Entropy of multiple bonds with restricted valence on the square lattice

Each edge of the infinite square lattice has a bond order from 0 to 3, and the four orders at a vertex must sum to 0 or 1. All such assignments have weight 1. Bound κ = lim Z^(1/N), where Z sums these weights on a rectangle of N vertices, with the outgoing edges free. The entropy per vertex is ln κ.

Bounds are rounded outwards (lower ones down, upper ones up). Gaps and percentages come from the printed numbers.

Let λₙ and μₙ be the growth factors of Z per row on an open strip and on a cylinder, with rows of n vertices. Building Z column by column instead uses a matrix S that is symmetric, because the weights are mirror symmetric. Rayleigh's principle for S, with half of a strip as trial vector, gives κ^(n−m) ≥ λₙ/λₘ for even m < n, and tr Sⁿ gives κⁿ ≤ μₙ for even n (Calkin–Wilf).

Each growth factor is the top eigenvalue of a transfer matrix T, in which a row stands for the n edges that lead to the next. Rows equivalent under spatial symmetry or exchanging 2 with 3 form one class. Entry (i, j) sums the weights of all rows of class j that can follow one of class i. Rows that are forbidden, or that nothing can follow, are left out.

With no vertices a row is one free edge, so λ₀ = 4.
Strip of 1, on 0, 1: T = [3 1; 1 0], so λ₁ = (3 + √13)/2 ≈ 3.3028.
Strip of 2, on 00, 01, 11: T = [5 4 1; 2 1 0; 1 0 0] has the characteristic factor x³ − 6x² − 4x + 1, so λ₂ ≈ 6.5844.
Cylinder of 2, joined both ways round, on 00, 01, 11: T = [3 2 1; 1 1 0; 1 0 0] has the characteristic factor x³ − 4x² + 1, so μ₂ ≈ 3.9354.
Strip of 3, on 000, 001, 010, 011, 101, 111: T = [8 6 4 4 1 1; 3 1 2 1 0 0; 4 4 0 0 1 0; 2 1 0 0 0 0; 1 0 1 0 0 0; 1 0 0 0 0 0] maps (267, 92, 115, 49, 30, 21) to (3395, 1172, 1466, 626, 382, 267), so 267/21 ≤ λ₃ ≤ 626/49. Numerically, λ₃ ≈ 12.726.
Cylinder of 3, on 000, 001, 011, 111: T = [4 6 3 1; 2 2 1 0; 1 1 0 0; 1 0 0 0] has the characteristic factor x⁴ − 6x³ − 9x² + 1, so μ₃ ≈ 7.2404.
Cylinder of 4, on 0000, 0001, 0011, 0101, 0111, 1111: T = [7 12 8 2 4 1; 3 5 2 1 1 0; 2 2 1 0 0 0; 1 2 0 1 0 0; 1 1 0 0 0 0; 1 0 0 0 0 0] maps (213, 85, 45, 29, 21, 15) to (3028, 1204, 641, 412, 298, 213), so 1204/85 ≤ μ₄ ≤ 641/45. Numerically, μ₄ ≈ 14.201.

Each eigenvalue lies between a Rayleigh quotient and the largest ratio (Tv)ᵢ/vᵢ of a positive vector (Collatz–Wielandt), and what follows uses those enclosures unrounded, or the exact values. The table takes the best m, and gives the least gap so far in ln κ over the entropy, Δ ≈ 0.663 per vertex. The time at n = 5 includes finding μ₅.
n | m | κ ≥ | κ ≤ | gap/Δ | time
1 | 0 | 0.8256 | – | – | <0.01 s
2 | 0 | 1.2830 | 1.9838 | 66% | <0.01 s
3 | 2 | 1.9327 | – | 3.9% | <0.01 s
4 | 2 | 1.9370 | 1.9413 | 0.33% | <0.01 s
5 | 4 | 1.9400 | – | 0.10% | 0.01 s
6 | 4 | 1.94014 | 1.94026 | 0.0093% | 0.02 s
7 | 6 | 1.940211 | – | 0.0038% | 0.01 s
8 | 6 | 1.9402139 | 1.9402172 | 0.00026% | 0.9 s
9 | 8 | 1.9402152 | – | 0.00016% | 0.7 s

Parity matters here: λ₂/λ₁ = 1.994 exceeds κ and μ₃^(1/3) = 1.9346 is below κ. In ln κ, the row n = 4 lies 0.25% of Δ below the best lower bound and 0.084% above the best upper one, whereas the naive λ₄^(1/4) = 2.229 lies 21% above the upper.

Altogether 1.9402152 ≤ κ ≤ 1.9402172, so 0.66279889 ≤ ln κ ≤ 0.66279993. Averaging each vertex weight independently, like Pauling, gives κ ≈ 16 × 5/256 = 0.31250, whose logarithm lies 275% of Δ below the lower bound.